A parabolic quantum dot with Dresselhaus coupling and an exchange field

An electron in the continuum plane has H = ½π² + ½r² + 0.75(σ_xπ_x − σ_yπ_y) − 0.25σ_z, with π = p, Pauli matrices σ and ħ = m = e = 1. Enclose E, the second level with J = L_z − σ_z/2 = −5/2.

Bounds, including intermediate ones, are rounded outwards (lower ones down, upper ones up). Relative gaps and percentages come from the printed numbers.

With n₊ and n₋ circular quanta, L_z = n₊ − n₋ and the energy is 1 + n₊ + n₋ − 0.25σ_z. The coupling raises n₊ while turning ↓ to ↑, with the squared element 0.5625(n₊ + 1), and raises n₋ while turning ↑ to ↓, with 0.5625(n₋ + 1). The sector is a chain with energies aᵢ and bonds bᵢ from i to i + 1:
i | n₊, n₋, spin | aᵢ | bᵢ²
0 | 0, 2, ↑ | 2.75 | 1.6875
1 | 0, 3, ↓ | 4.25 | 0.5625
2 | 1, 3, ↑ | 4.75 | 2.25
3 | 1, 4, ↓ | 6.25 | 1.125
4 | 2, 4, ↑ | 6.75 | 2.8125
5 | 2, 5, ↓ | 8.25 | 1.6875
6 | 3, 5, ↑ | 8.75 | 3.375
7 | 3, 6, ↓ | 10.25 | 2.25
8 | 4, 6, ↑ | 10.75 | 3.9375
9 | 4, 7, ↓ | 12.25 | 2.8125

Cutting the chain gives upper bounds. For lower bounds, Cauchy–Schwarz trades each bond b of the tail for shifts −w and −b²/w of its two sites. If the tail then stays above ε, there are at most as many levels below ε as negative pivots dᵢ = aᵢ − ε − bᵢ²/dᵢ₊₁.

Keep 4 sites, with w alternating between 0.45 and 0.67 from b₃ on. Site 4 becomes 6.75 − 0.67 − 1.125/0.45 ≥ 3.58, and site 5 becomes 8.25 − 0.45 − 2.8125/0.67 ≥ 3.60. Every two sites these rise by 0.75 and 1.2. At ε = 3.54:
  d₃ = 2.71 − 0.45 ≈ 2.26
  d₂ = 1.21 − 2.25/2.26 ≈ 0.21442
  d₁ = 0.71 − 0.5625/0.21442 ≈ −1.913
  d₀ = −0.79 + 1.6875/1.913 ≈ 0.092
With one negative pivot, E ≥ 3.54. The plain cut at ε = 3.66 has
  d₃ = 2.59
  d₂ = 1.09 − 2.25/2.59 ≈ 0.2213
  d₁ = 0.59 − 0.5625/0.2213 ≈ −1.952
  d₀ = −0.91 + 1.6875/1.952 ≈ −0.046
With two negative pivots, E ≤ 3.66.

Keep 8 sites, with w alternating between 0.34 and 0.48 from b₇ on. Site 8 becomes 10.75 − 0.48 − 2.25/0.34 ≥ 3.652352, and site 9 becomes 12.25 − 0.34 − 3.9375/0.48 ≥ 3.706875. Every two sites these rise by 0.35 and 0.83. At ε = 3.552133:
  d₇ = 6.697867 − 0.34 ≈ 6.35787
  d₆ = 5.197867 − 3.375/6.35787 ≈ 4.667029
  d₅ = 4.697867 − 1.6875/4.667029 ≈ 4.3362879
  d₄ = 3.197867 − 2.8125/4.3362879 ≈ 2.54927077
  d₃ = 2.697867 − 1.125/2.54927077 ≈ 2.25656433
  d₂ = 1.197867 − 2.25/2.25656433 ≈ 0.20077599
  d₁ = 0.697867 − 0.5625/0.20077599 ≈ −2.1037628
  d₀ = −0.802133 + 1.6875/2.1037628 ≈ 0.0000012
With one negative pivot, E ≥ 3.552133. The plain cut at ε = 3.552147 has
  d₇ = 6.697853
  d₆ = 5.197853 − 3.375/6.697853 ≈ 4.6939602
  d₅ = 4.697853 − 1.6875/4.6939602 ≈ 4.33834846
  d₄ = 3.197853 − 2.8125/4.33834846 ≈ 2.549564826
  d₃ = 2.697853 − 1.125/2.549564826 ≈ 2.256601227
  d₂ = 1.197853 − 2.25/2.256601227 ≈ 0.200778296
  d₁ = 0.697853 − 0.5625/0.200778296 ≈ −2.1037446
  d₀ = −0.802147 + 1.6875/2.1037446 ≈ −0.0000059
With two negative pivots, E ≤ 3.552147.

In exact arithmetic, with gaps relative to the oscillator energy 1:
sites | first w | lower | upper | relative gap | seconds
2 | 1.07 | 3.1 | 5.1 | 2.0 | 0.04
3 | 1.1 | 3.46 | 4.26 | 0.80 | 0.04
4 | 0.45 | 3.54 | 3.66 | 0.12 | 0.04
5 | 0.67 | 3.551 | 3.575 | 0.024 | 0.04
6 | 0.37 | 3.5520 | 3.5543 | 0.0023 | 0.04
8 | 0.34 | 3.552133 | 3.552147 | 1.4e-5 | 0.04
10 | 0.33 | 3.552133350 | 3.552133388 | 3.8e-8 | 0.04

The eigenstate's weights on sites 0 to 7 are about 0.1050, 0.0400, 0.5585, 0.2468, 0.0427, 0.0064, 4.9e-4 and 4.1e-5 (uncertified). They give ⟨σ_z⟩ ≈ 0.413. Second-order perturbation theory from site 1 gives 4.25 + 1.6875/1.5 − 0.5625/0.5 ≈ 4.250, which is above the best upper bound by 70% of 1.

The lowest level at six values of J:
J | without the coupling | lower | upper
3/2 | 2.25 | 1.31413 | 1.31414
1/2 | 1.25 | 0.61437 | 0.61438
−1/2 | 0.75 | 0.39407 | 0.39408
−3/2 | 1.75 | 1.14159 | 1.14160
−5/2 | 2.75 | 1.93379 | 1.93380
−7/2 | 3.75 | 2.75278 | 2.75279
Of these, J = −1/2 is the lowest. Any other J has n₊ ≥ 2 or n₋ ≥ 4, so its quanta carry at least 2. Completing squares with a share 0.55 of that energy absorbs the coupling, and leaves at least 1 + 0.45·2 + min(0.25 − 0.5625/0.55, −0.25 − 0.5625/0.55) ≥ 0.627, so J = −1/2 is the ground state.